Weighted clusters for the spin-1/2 Heisenberg model in a field on the pendant-spin rutile net, J = (1, 1, 1, 1), h = 1.5

Spins 1/2 sit on the infinite rutile net with one extra site hanging from every site. Its 3D cell has twelve sites (A1, A2, B1 to B4, C1, C2, D1 to D4), and B1(1,−1,0) is B1 shifted by (1,−1,0) cells. Each cell's 18 bonds form four symmetry classes:
class 1, J₁ = 1: A1–B3, A1–B4, A2–B1(1,−1,0), A2–B2 (making three-site paths)
class 2, J₂ = 1: A1–B1, A1–B1(0,0,−1), A1–B2, A1–B2(0,0,−1), A2–B3(0,−1,0), A2–B3(0,−1,1), A2–B4(1,0,0), A2–B4(1,0,1) (making one-dimensional strands)
class 3, J₃ = 1: A1–C1, A2–C2 (to the pendant sites, making dimers)
class 4, J₄ = 1: B1–D1, B2–D2, B3–D3, B4–D4 (to the pendant sites, making dimers)
H = Σ J Sᵢ·Sⱼ − h Σ Sᶻᵢ counts each bond once, with h = 1.5 and ħ = 1. Bound the ground-state energy per site, e.

Bounds are rounded outwards (lower ones down, upper ones up), and the levels in the term-by-term sum down. Gaps and percentages come from the printed numbers.

Let c₁, c₂, c₃, c₄ be the means of ⟨S·S⟩ over each class and m(A), m(B), m(C), m(D) those of ⟨Sᶻ⟩ over each letter's sites. Then e = (1/3)c₁ + (2/3)c₂ + (1/6)c₃ + (1/3)c₄ − 0.25 m(A) − 0.5 m(B) − 0.25 m(C) − 0.5 m(D). Let each bond take the field (3/14)|J| from an A site, 0.375 |J| from a B site, 1.5 |J| from a C site and 1.5 |J| from a D site. One bond splits by its total Sᶻ, with levels −0.25 ± √(0.5² + (9/112)²), −5/112, 61/112 in classes 1 and 2; −0.25 ± √(65/98), −17/28, 31/28 in class 3; −0.25 ± √(0.5² + 0.5625²), −0.6875, 1.1875 in class 4. Term by term, e ≥ −0.7565 − (1/6) × 1.0645 − (1/3) × 1.0026 > −1.2682.

Any state bounds e from above. These repeat a unit along the given cell vectors, perhaps with commuting or disjoint gates on top, so that interval arithmetic can evaluate them on the infinite lattice.
optimized unit | repeated by | e ≤
twelve unentangled spins | (1,0,0) (0,1,0) (0,0,1) | −0.7095
twelve spins with 18 commuting gates exp(−iθSᶻSᶻ), one a bond, in local axes | (1,0,0) (0,1,0) (0,0,1) | −0.7797
two 12-site clusters | (1,0,0) (0,1,1) (0,1,−1) | −0.7562
one 16-site and one 8-site cluster joined by three 4-site gates | (1,0,0) (0,1,0) (0,0,2) | −0.7812

For Anderson's cluster bound, spread one cell's total couplings, 4 for c₁, 8 for c₂, 2 for c₃, 4 for c₄, −3 for m(A), −6 for m(B), −3 for m(C) and −6 for m(D), over the matching terms in a cluster, to make an operator W. Averaged over its symmetry copies, ⟨W⟩ = 12e in the ground state, so e ≥ λ/12 for its lowest eigenvalue λ. The weights can be tuned, and other terms added with weights that cancel over equivalent places, since neither changes that average. These are five of 38 clusters tried with tuned weights, each the best trade-off of bound and simplicity in its size range, except IV, picked as a weaker contrast:
I, a class-1 bond with six of its nine neighbours: A1, B3, C1, D3, B1, B2, B1(0,0,−1), B2(0,0,−1)
II, A1 with its seven neighbours and two further sites: A1, C1, B3, B4, D3, D4, B1, B2, B1(0,0,−1), B2(0,0,−1)
III, a class-1 bond with its nine neighbours and one further site: A1, B3, C1, D3, B4, D4, A2(0,1,0), A2(0,1,−1), B1, B2, B1(0,0,−1), B2(0,0,−1)
IV, a class-2 square with eight of its 14 neighbours: A1, B1, A1(0,0,1), B2, D1, D2, C1, C1(0,0,1), B3, B4, B3(0,0,1), B4(0,0,1)
V, a class-2 bond with its nine neighbours and three further sites: A1, B1, B2, A1(0,0,1), C1, D1, B1(0,0,−1), A2(−1,1,0), B3, B4, B2(0,0,−1), A1(0,0,−1), D3, D4

The table has certified lower bounds on e, with the number of free weights in brackets. The gap is from a row's best bound to the best trial state's energy, relative to that energy's magnitude, 0.7812.
cluster | sites | bonds by class | equal weights | tuned weights | added pair terms | added three-site terms | gap | seconds
I | 8 | 1+4+1+1 | −0.8899 | −0.8392 (1) | none free | none free | 7.4% | 1
II | 10 | 2+4+1+2 | −0.8368 | −0.8204 (1) | none free | none free | 5.0% | 2
III | 12 | 2+6+1+2 | −0.9500 | −0.8095 (7) | −0.8091 (25) | −0.8091 (105) | 3.6% | 7
IV | 12 | 4+4+2+2 | −0.9110 | −0.8382 (1) | none free | none free | 7.3% | 2
V | 14 | 3+8+1+3 | −0.8802 | −0.8076 (17) | −0.8040 (81) | not run | 2.9% | 42
On V, tuned weights close 73% of the gap from −0.8802 and added pair terms 3.6%. The 10 sites of II beat the 12 of IV by 0.0178.

Number the sites of III from 1 to 12. Each row's terms share its weight evenly.
for | terms | equal weight | mean in a ground state of that W | tuned weight
c₁ | 1–2 | 2 | −0.072 | 2.5
c₁ | 1–5 | 2 | −0.479 | 1.5
c₂ | 1–9, 1–10, 1–11, 1–12 | 16/3 | −0.270 | 6.2
c₂ | 2–7, 2–8 | 8/3 | −0.417 | 1.8
c₃ | 1–3 | 2 | −0.277 | 2
c₄ | 2–4 | 2 | −0.333 | 2.4
c₄ | 5–6 | 2 | 0.150 | 1.6
m(A) | 1 | −1 | −0.277 | −2.2
m(A) | 7, 8 | −2 | 0.397 | −0.8
m(B) | 2 | −1 | −0.208 | −4.1
m(B) | 5 | −1 | 0.365 | −1.3
m(B) | 9, 10, 11, 12 | −4 | 0.479 | −0.6
m(C) | 3 | −3 | 0.478 | −3
m(D) | 4 | −3 | 0.442 | −3.5
m(D) | 6 | −3 | 0.493 | −2.5
Equal weights let m(B) be −0.208 on site 2 but 0.479 on the equivalent site 9. Tuning gives these two terms the weights −4.1 and −0.15, and both means become 0.392 in a mixture of the tuned W's lowest states. For total Sᶻ = 1, 2, 3, 4, 5, W's lowest levels are −9.4308, −9.5955, −9.7141, −9.7108, −9.4987, and no other sector goes below the least of them. With these rounded weights, interval Cholesky factorization proves W ≥ −9.7142, so e ≥ −0.8096. The table's −0.8095 comes from a separate certificate, with the weights tuned to seven decimals.

That optimum still tells apart operators that the lattice makes equivalent. Added terms equalize the set below, the best of up to four tried, using one of the 18 further free weights.
added terms | mean beforehand | weight
SˣSˣ + SʸSʸ on 2–9, 2–10, 2–11, 2–12 | 0.089 | −0.93
SˣSˣ + SʸSʸ on 5–9, 5–10, 5–11, 5–12 | 0.096 | 0.93
The 15 earlier weights are now 2.48, 1.52, 6.05, 1.95, 2, 2.55, 1.45, −2.13, −0.87, −4.59, −0.85, −0.56, −3, −3.75, −2.25. With this rounding, W ≥ −9.7105, so e ≥ −0.8093, a gain of 0.0003. The table's −0.8091 comes from a separate certificate, with all 25 free weights tuned to seven decimals.

The best lower bound is the table's entry for V with added pair terms, whose certificate isn't printed. So −0.8040 ≤ e ≤ −0.7812, which is 0.0717 to 0.0945 below the unentangled state's −0.7095.
uncertified mean | optimum of cluster V | best trial state | difference × coefficient in e
c₁ | −0.3158 | −0.2713 | 0.0148
c₂ | −0.3209 | −0.3131 | 0.0052
c₃ | −0.2673 | −0.3388 | −0.0119
c₄ | 0.1601 | 0.2230 | 0.0210
m(A) | −0.2701 | −0.3865 | 0.0291
m(B) | 0.3933 | 0.4542 | −0.0305
m(C) | 0.4784 | 0.4793 | −0.0002
m(D) | 0.4896 | 0.4994 | −0.0049
The last column adds up to 0.0226, which differs from cluster V's gap of 0.0228 owing to rounding.

Retuning cluster III, without added terms, at other values of h gives these bounds, beside some of its uncertified means:
h | e ≥ | m(A) | m(B) | m(C) | m(D)
0 | −0.5408 | 0.00 | 0.00 | 0.00 | 0.00
0.5 | −0.5704 | 0.02 | −0.001 | 0.33 | 0.20
1 | −0.6550 | −0.09 | 0.19 | 0.46 | 0.34
2 | −0.9753 | −0.25 | 0.39 | 0.48 | 0.49
2.5 | −1.1430 | −0.22 | 0.39 | 0.48 | 0.49
3.5 | −1.5017 | 0.05 | 0.39 | 0.49 | 0.50
Used as a trial state at another h, the original ground state has energy e + (−(1/6)m(A) − (1/3)m(B) − (1/6)m(C) − (1/3)m(D))(h − 1.5), which can't be below that row's bound. Since e ≤ −0.7812, h = 3.5 gives (1/6)m(A) + (1/3)m(B) + (1/6)m(C) + (1/3)m(D) ≤ (−1.5017 + 0.7812)/(−2) ≤ 0.361 and h = 1 gives (1/6)m(A) + (1/3)m(B) + (1/6)m(C) + (1/3)m(D) ≥ (−0.6550 + 0.7812)/0.5 ≥ 0.252.